Three qubits, and one mode with anisotropic coupling

With Pauli matrices X, Y, Z and an untruncated oscillator a, in units of a's quantum,
H = 0.5(Z₁ + Z₂ + Z₃) + a†a + [(0.2(X₁ + X₃) + 0.1i(Y₁ + Y₃) − 0.4X₂ − 0.2iY₂)a† + h.c.].
Bound the ground energy E from below, by sums of squares and by constraints on the ground state's moments.

Bounds are rounded outwards (lower ones down, upper ones up). Gaps and percentages come from the printed numbers.

H is real and commutes with Z₁Z₂Z₃(−1)^(a†a) and the relabelling (3 → 1, 1 → 3). A Ritz state with up to 8 quanta gives E ≤ −1.78471316, which is S ≈ 0.285 below the uncoupled level at −1.500. Dropping the square A†A with A = 0.2(X₁ + X₃) + 0.1i(Y₁ + Y₃) − 0.4X₂ − 0.2iY₂ + a leaves −0.3 + 0.54(Z₁ + Z₃) + 0.66Z₂ + 0.16(X₁X₂ + X₂X₃) + 0.04(Y₁Y₂ + Y₂Y₃) − 0.08X₁X₃ − 0.02Y₁Y₃, so E ≥ −2.0555, a gap of 0.95 S.

Any other squares A†A may be dropped too, if what remains acts on the qubits alone. Letting A combine a, a† and qubit operators of the same symmetry gives −1.7933, closing 97% of that gap. Further terms in A, the best pair first, with the runners-up in brackets:
Z₂a and Z₂a†: −1.78509, 99.9% closed (in their place, the pair with Z₁Z₃a would reach about −1.78599 and that with X₁X₃a −1.78615).

Pruned and rounded, such a certificate is H = R + Σ Qᵢⱼvᵢ†vⱼ, with Q positive semidefinite and given by its lower triangle:
v = (X₁ + X₃, i(Y₁ + Y₃), X₂, iY₂, a, a†, Z₂a, Z₂a†),
Q = [0.141; −0.117, 0.125; 0, −0.025, 0.326; −0.023, 0, −0.277, 0.32; 0.132, 0.025, −0.192, −0.082, 0.891; 0.068, −0.075, −0.065, 0.085, −0.016, 0.07; 0, 0.006, 0.044, −0.055, 0.027, −0.018, 0.012; 0, 0.006, 0.077, −0.088, 0.018, −0.027, 0.016, 0.027].
Expanding reproduces H's terms with oscillators, here up to adjoints and relabelling:
X₁a: 0.132 + 0.068 = 0.2
iY₁a: −0.025 − 0.075 = −0.1
X₂a: −0.192 − 0.065 − 0.055 − 0.088 = −0.4
iY₂a: −0.044 + 0.077 + 0.082 + 0.085 = 0.2
a†a: 0.891 + 0.07 + 0.012 + 0.027 = 1
iY₁Z₂a: −0.006 + 0.006 = 0
a²: −0.016 + 0.016 = 0
Z₂a²: 0.018 − 0.018 = 0
Z₂a†a: 2·0.027 − 2·0.027 = 0
What remains is R = −1.275 + 0.266(Z₁ + Z₃) − 0.282X₁X₃ − 0.25Y₁Y₃, whose lowest eigenvalue gives E ≥ −1.808. This short version closes 91% of the first gap.

Allowing every A that is linear in the oscillator is the same as minimizing ⟨H⟩ over moments of degree 2 with all ⟨A†A⟩ ≥ 0, and gives −1.78471317. An eigenstate also has ⟨[H, O]⟩ = 0.
A ground state has ⟨O†[H, O]⟩ ≥ 0 as well, since O cannot lower its energy. One case limits the fourth moment:
O = a²: ⟨0.4(X₁a†²a + X₃a†²a) + 0.2i(Y₁a†²a + Y₃a†²a) − 0.8X₂a†²a − 0.4iY₂a†²a + 2a†²a²⟩ ≤ 0.

With O running over the products whose commutator fits the degree, and ⟨Oᵢ†[H, Oⱼ]⟩ a positive matrix, these constraints leave the bound at −1.78471317, a gap of 3.5e-8 S, both at degree 2 (67 moments, 0.1 s) and at degree 4 (161 moments, 1 s). The solver's residuals are bounded with the ground state's ‖aᵏψ‖ ≤ 1.2ᵏ, which follows from taking those powers for O. Maximizing ⟨H⟩ under all the constraints gives E ≤ −1.7847109 with no trial state.

With ⟨H⟩ held below the Ritz bound, the squares and commutators of degree 4, with the limits on fourth moments, enclose these moments of the equal mixture of ground states:
moment | optimum with squares of degree 2 (uncertified) | proved
⟨Z₁⟩ | −0.934 | [−0.9336, −0.9335]
⟨Z₂⟩ | −0.823 | [−0.8233, −0.8232]
⟨X₁a⟩ | −0.220 | [−0.2204, −0.2203]
⟨iY₁a⟩ | 0.154 | [0.1539, 0.1540]
⟨X₂a⟩ | 0.335 | [0.3346, 0.3347]
⟨iY₂a⟩ | −0.248 | [−0.2476, −0.2475]
⟨a²⟩ | 0.142 | [0.1417, 0.1418]
⟨a†a⟩ | 0.165 | [0.1649, 0.1650]